Temple and Schur bounds for Fe₅ as a sulfide-bridged cubane with a dangling site

Sites 1, 2, 3, 4 are Fe²⁺ (s = 2); site 5 is Fe³⁺ (s = 5/2). H = Σ J Sᵢ·Sⱼ over 7 bonds (model values, cm⁻¹):
J = 150 on 4–5
J = 100 on 1–2, 1–3, 1–4, 2–4, 3–4
J = 80 on 2–3
Bound E(S), the lowest energy of total spin S, and find the ground state's spin.

Bounds are rounded outwards (lower ones down, upper ones up), and the squared elements w and the terms of Schur's sum are rounded up. Errors and differences come from the printed numbers.

With S(…) summing spins, H is H₀ = 80 S₂·S₃ + 100 S₁·S(2,3) + 100 S(1,2,3,5)·S₄ plus V = 50 S₄·S₅. If S(2,3), S(1,2,3) and S(1,2,3,5) have spins a, b and c, H₀ has Kambe's levels ε = −10 a(a+1) + 50 b(b+1) − 50 c(c+1) + 50 S(S+1) − 1080. Also 50 S₄·S₅ ≥ −50×2×(5/2 + 1) = −350.

By Weyl, a sector's nth level is at least its nth ε − 350; ρ is this bound for n = 2. Its first Kambe state has ⟨H⟩ = η ≥ E, where each bond of V adds J × projection factors × the dot product of the groups it joins. V's squared elements w to other states follow from 6j symbols, and only nonzero ones are listed. Temple gives E ≥ η − Σw/(ρ − η) if η < ρ. The Schur complement gives E ≥ L if L < ρ and Σ w/(ε − 350 − L) ≤ η − L.

S = 5/2, 75 multiplets: (a, b, c) = (4, 2, 9/2) at ε = −1780, (3, 2, 9/2) at −1700, (2, 2, 9/2) at −1640, (1, 2, 9/2) at −1600, …
  η = −1780 + 50×(5/9)×(−11) = −18770/9, between −2085.556 and −2085.555, and ρ = −2050.
  To (4, 2, 7/2) at −1330: w = 50²×125/81 < 3859
  Temple: E ≥ −2085.556 − 3859/35.555 ≥ −2194.10, worse than Weyl's −2130.
  Schur: L = −2094.86 works, as 3859/414.86 ≤ 9.302 ≤ 9.304.

S = 3/2, 60 multiplets: (a, b, c) = (3, 1, 7/2) at ε = −1700, (2, 1, 7/2) at −1640, (1, 1, 7/2) at −1600, (4, 2, 7/2) at −1580, …
  η = −1700 + 50×(5/7)×(−9) = −14150/7, between −2021.429 and −2021.428, and ρ = −1990.
  To (3, 1, 5/2) at −1350: w = 50²×40/49 < 2041
  Temple: E ≥ −2021.429 − 2041/31.428 ≥ −2086.38, worse than Weyl's −2050.
  Schur: L = −2027.66 works, as 2041/327.66 ≤ 6.23 ≤ 6.231.

S = 7/2, 76 multiplets: (a, b, c) = (4, 3, 11/2) at ε = −1680, (3, 3, 11/2) at −1600, (2, 3, 11/2) at −1540, (1, 3, 11/2) at −1500, …
  η = −1680 + 50×(5/11)×(−13) = −21730/11, between −1975.4546 and −1975.4545, and ρ = −1950.
  To (4, 3, 9/2) at −1130: w = 50²×252/121 < 5206.7
  Temple: E ≥ −1975.4546 − 5206.7/25.4545 ≥ −2180.01, worse than Weyl's −2030.
  Schur: L = −1985.75 works, as 5206.7/505.75 ≤ 10.2951 ≤ 10.2954.

Diagonalization certifies −2092.456 ≤ E(5/2) ≤ −2092.455. Errors from that upper end, relative to η − E ≈ −2085.555 + 2092.455 = 6.9, with Schur and Ritz keeping the lowest Kambe states exactly:
  Weyl: ≥ −2130 (544%)
  Temple: ≥ −2194.10 (1473%)
  1 to 9 states: ≥ −2094.86 (35%), ≤ −2085.555 (100%)
  16 states: ≥ −2092.503 (0.70%), ≤ −2092.30 (2.2%)
Second-order perturbation theory, −2085.555 − 3859/450 ≈ −2094.13, is too low by 24% of η − E.

For other spins Weyl gives E(1/2) ≥ −1890 from (2, 0, 5/2), E(9/2) ≥ −1830 from (4, 4, 13/2), E(11/2) ≥ −1530 from (4, 5, 15/2), and no less for the rest. So S = 5/2 is lowest, by between −2027.66 + 2092.455 = 64.795 and −2021.428 + 2092.456 = 71.028 cm⁻¹.